7 repelling beads joined by 10 springs

Classical beads a to g move in a plane. Each of the springs ab, bc, bd, bf, bg, cd, ce, de, df, ef has the energy r²/2, and each of the 21 pairs of beads adds −ln r, r being their distance. Springs can cross. Enclose the lowest energy E₀.

Bounds are rounded outwards (lower ones down, upper ones up), the best c down, and energies in other dimensions up. Unless stated otherwise, gaps come from the printed bounds.

For any w > 0, −ln r ≥ m(w) − wr²/2 with m = (1 + ln w)/2, and equality at w = 1/r². Giving each pair a weight w leaves Σ m(w) plus a quadratic form in the positions, with the matrix Ω = L − L(w), where L is the springs' graph Laplacian and L(w) that of the weights. So Ω ⪰ 0 proves E₀ ≥ Σ m(w).

Equal weights. The degrees are 1, 5, 3, 4, 3, 3, 1, and det(λ − L) = λ(λ − 1)(λ − 3)(λ − 5)(λ³ − 11λ² + 33λ − 21). Its lowest nonzero root, 0.8674, must cover the eigenvalue 7w of L(w), so w = 0.1239 (rounded down) and E₀ ≥ −11.43.

Paths. There are 10, 9, 2 pairs at graph distances D = 1, 2, 3. Try w = c/D². By Cauchy–Schwarz a pair's r² is at most D times the sum of r² along a shortest path, so it loads each spring there by c/D, shared equally among such paths. The loads, divided by c, are
ab bg: 1 + 4/2 + 1/3 = 3.3333
bc bf: 1 + (8/3)/2 + (2/3)/3 = 2.5556
bd: 1 + (7/3)/2 + (2/3)/3 = 2.3889
ce ef: 1 + (2/3)/2 + (2/3)/3 = 1.5556
de: 1 + (1/3)/2 + (2/3)/3 = 1.3889
cd df: 1 + (1/3)/2 = 1.1667
Loads up to 1 keep Ω ⪰ 0, so c ≈ 0.3000. The unrounded c gives m ≈ −0.1020, −0.7951, −1.2006 and E₀ ≥ −10.58. Testing Ω directly allows c = 0.4013, for −7.53.

Free weights. E is convex in the Gram matrix of the beads, so its minimum in 6 dimensions is easy to find, and its unrounded distances give the best w, here rounded down.
pairs | D | r | w | m | r in 2D
ab bg | 1 | 1.893 | 0.279 | −0.1383 | 1.89
bc bf | 1 | 1.682 | 0.353 | −0.0206 | 1.72
bd | 1 | 1.419 | 0.496 | 0.1494 | 1.38
cd df | 1 | 0.927 | 1.16 | 0.5742 | 0.89
ce ef | 1 | 1.284 | 0.606 | 0.2496 | 1.30
de | 1 | 1.069 | 0.874 | 0.4327 | 1.05
ac af cg fg | 2 | 3.278 | 0.093 | −0.6876 | 3.01–3.61
ad dg | 2 | 3.127 | 0.102 | −0.6414 | 3.11
ag | 2 | 2.318 | 0.186 | −0.3410 | 2.25
be | 2 | 2.410 | 0.172 | −0.3801 | 2.43
cf | 2 | 1.701 | 0.345 | −0.0321 | 1.76
ae eg | 3 | 4.075 | 0.0602 | −0.9050 | 4.11
Ω has the diagonal 0.187, 3.068, 0.35, 0.106, 0.622, 0.35, 0.187, and exact elimination finds only the positive pivots 0.187, 0.285, 0.01, 0.007, 0.006, 0.0007. So E₀ ≥ −4.685. Weights of 14 digits (<0.01 s) give −4.673, and with the best of 150 descents in 2D,
−4.673 ≤ E₀ ≤ −4.630.

Relative to the spring energy, which the virial theorem fixes at 10.5, the gap is 65% with equal weights, 57% with paths, 28% with the best c and 0.41% with free weights. The relaxed optimum spans 4 dimensions (numerically), with Σx² = 14.5, 2.69, 1.45, 0.0953 along its principal axes. The trial has Σx² = 14.8, 4.07. Of the gap, from unrounded values, 0.3% is the quadratic form Ω, and the tangents lose 99.7%, led by the rows of ac (78.8%), cd (9.9%) and cf (2.7%). The best energies found in 1D (−2.501) and in 3D (−4.670) obey the same bound.